The spatial extent of HSeCl from density matrices under an energy cap

HSeCl lies in the yz plane, with z pointing from Se to Cl and H on the +y side. It has Se–H = 1.48 Å, Se–Cl = 2.21 Å and ∠HSeCl = 95°. Ĥ is the Coulomb Hamiltonian of 12 electrons (40 more are frozen) in 8 orbitals: 16a′² 17a′² 18a′² 6a″² 19a′² 7a″² of Hartree–Fock (RHF) in cc-pVDZ, and the 2 virtual combinations closest to the STO-3G space. Its rounded integrals define a finite-basis problem, not the continuum one. Energies are in mEh, with totals counted from E(RHF) = −2859.888 Eh. The Fock levels are 16a′ −906 (67% on Se), 17a′ −571 (45% on Se), 18a′ −507 (59% on Cl), 6a″ −496 (81% on Cl), 19a′ −451 (73% on Cl), 7a″ −365 (80% on Se), 20a′ 110 (62% on Se) and 21a′ 305 (51% on H). Percentages are uncertified weights of orbitals on atoms and, below, of vectors in excitations i → a of the RHF determinant (only the largest are listed).

ψ is the lowest of 184 ¹A′ states (in Cs), and A is the spatial extent, Σr² over the 12 active electrons, about the centre of nuclear charge (in a₀²). Operators are projected on these states. Enclose ⟨A⟩ in ψ by semidefinite programs over the 616 elements of the one- and two-electron density matrices, given the electron number N, the spin S and an upper bound U on the energy. Bounds are rounded outwards. Widths are taken from the printed bounds; other table entries, intermediate steps and diagnostics use unrounded values.

The one-electron matrix of A has the rounded eigenvalues 4.12, 6.41, 7.88, 9.09, 11.88, 12.01, 12.62, 13.63. Filling the unrounded ones from either end with 6 pairs gives A₋ = 102.7 ≤ A ≤ A₊ = 134.3. Shell by shell, RHF gives 2×8.213 (16a′) + 2×9.467 (17a′) + 2×10.613 (18a′) + 2×10.676 (6a″) + 2×11.570 (19a′) + 2×9.215 (7a″) ≈ 119.51. Every state has ⟨O†O⟩ ≥ 0 for O ~ aa (D), a†a† (Q) and a†a (G), and ⟨O†O + OO†⟩ ≥ 0 for aaa (T1). For O ~ a†a that keep its spin and spatial symmetry, the eigenstate ψ also obeys 16 Brillouin equations ⟨[Ĥ, O]⟩ = 0 (B) and, being the lowest, stability, ⟨[O†, [Ĥ, O]]⟩ ≥ 0 (St). So ⟨A⟩ lies between the extremes of A over all density matrices that pass these tests and have ⟨Ĥ⟩ ≤ U; no gap is needed. With U = −35.95, from full CI, verified dual solutions give these intervals, whose widths are in units of 0.285, the distance from RHF's 119.509 to the uncertified true 119.224:
conditions | largest block | seconds | energy ≥ | ⟨A⟩ | width
D and occupations ≤ 2 | 24 | 0.40 | −6489 | [102.7, 134.3] | 110
DQ | 24 | 0.83 | −60 | [116.6, 121.6] | 18
DQG | 40 | 1.6 | −37.4 | [118.6, 119.9] | 4.6
DQG + B | 40 | 1.6 | −37.4 | [119.05, 119.36] | 1.1
DQG + T1 | 94 | 4.6 | −36.87 | [118.7, 119.8] | 3.9
DQG + T1 + B | 94 | 4.3 | −36.87 | [119.09, 119.34] | 0.88

B removes 76% of the DQG width. It cannot raise the energy bound, since the relaxed set is closed under orbital rotations. T1 takes the distance from that bound to U from 1.45 to 0.92, for which a square-root law predicts a width of 1.3×√(0.92/1.45) ≈ 1.0; it is 1.1. Keeping occupations between 0 and 2, DQG + B gives [119.03, 119.39] without D, [118.1, 119.7] without Q and [118.3, 119.6] without G.

On states of this N and S, with the squares O†O sorted by O's spin, the DQG certificates read, with rounded multipliers, A − 118.6 ⪰ 0.225(U − Ĥ) + squares, whose mean in ψ includes 53% from singlet G, 20% from triplet G and 15% from singlet Q; and 119.9 − A ⪰ 0.224(U − Ĥ) + squares, whose mean in ψ includes 53% from singlet G, 21% from triplet G and 14% from singlet Q. DQG's extreme one-electron density matrices (uncertified) differ most in:
element | of A | at the minimum | in ψ | at the maximum
16a′–20a′ | 3.34 | −0.055 | −0.019 | 0.016
17a′–20a′ | 1.89 | −0.053 | −0.024 | 0.002
17a′–21a′ | 2.27 | −0.011 | 0.009 | 0.029
18a′–20a′ | 1.36 | −0.030 | −0.013 | 0.003
The minimum has |⟨[Ĥ, O]⟩| = 58 for the rotation of 16a′ into 20a′, and a violated doublet T1 condition, led by a(17a′) a(17a′) a(21a′). The maximum has |⟨[Ĥ, O]⟩| = 58 for the rotation of 16a′ into 20a′, and a violated doublet T1 condition, led by a(17a′) a(17a′) a(21a′).

Looser caps give these intervals, beside the extremes over genuine states under the same cap:
cap U | all ¹A′ states (uncertified) | DQG | DQG + B | DQG + B + St
none | – | [102.7, 134.3] | [105.6, 125.6] | [111.8, 122.2]
0 (RHF) | [116.1, 122.3] | [116.0, 122.4] | [118.2, 119.9] | [118.2, 119.8]
−35.1 (CISD) | [118.74, 119.71] | [118.4, 120.0] | [119.01, 119.40] | [119.01, 119.40]
−35.95 (full CI) | [119.175, 119.273] | [118.6, 119.9] | [119.05, 119.36] | [119.05, 119.36]

Under the RHF and CISD caps, DQG + B gives a narrower interval than perfect knowledge of which density matrices belong to states would. With no cap, B and St leave 33% of DQG's interval, and B alone 63%. The RHF value, 119.509, is first excluded by DQG + B, and DQG + T1 + B proves that correlation in this space lowers ⟨A⟩ by 0.16 to 0.42 a₀².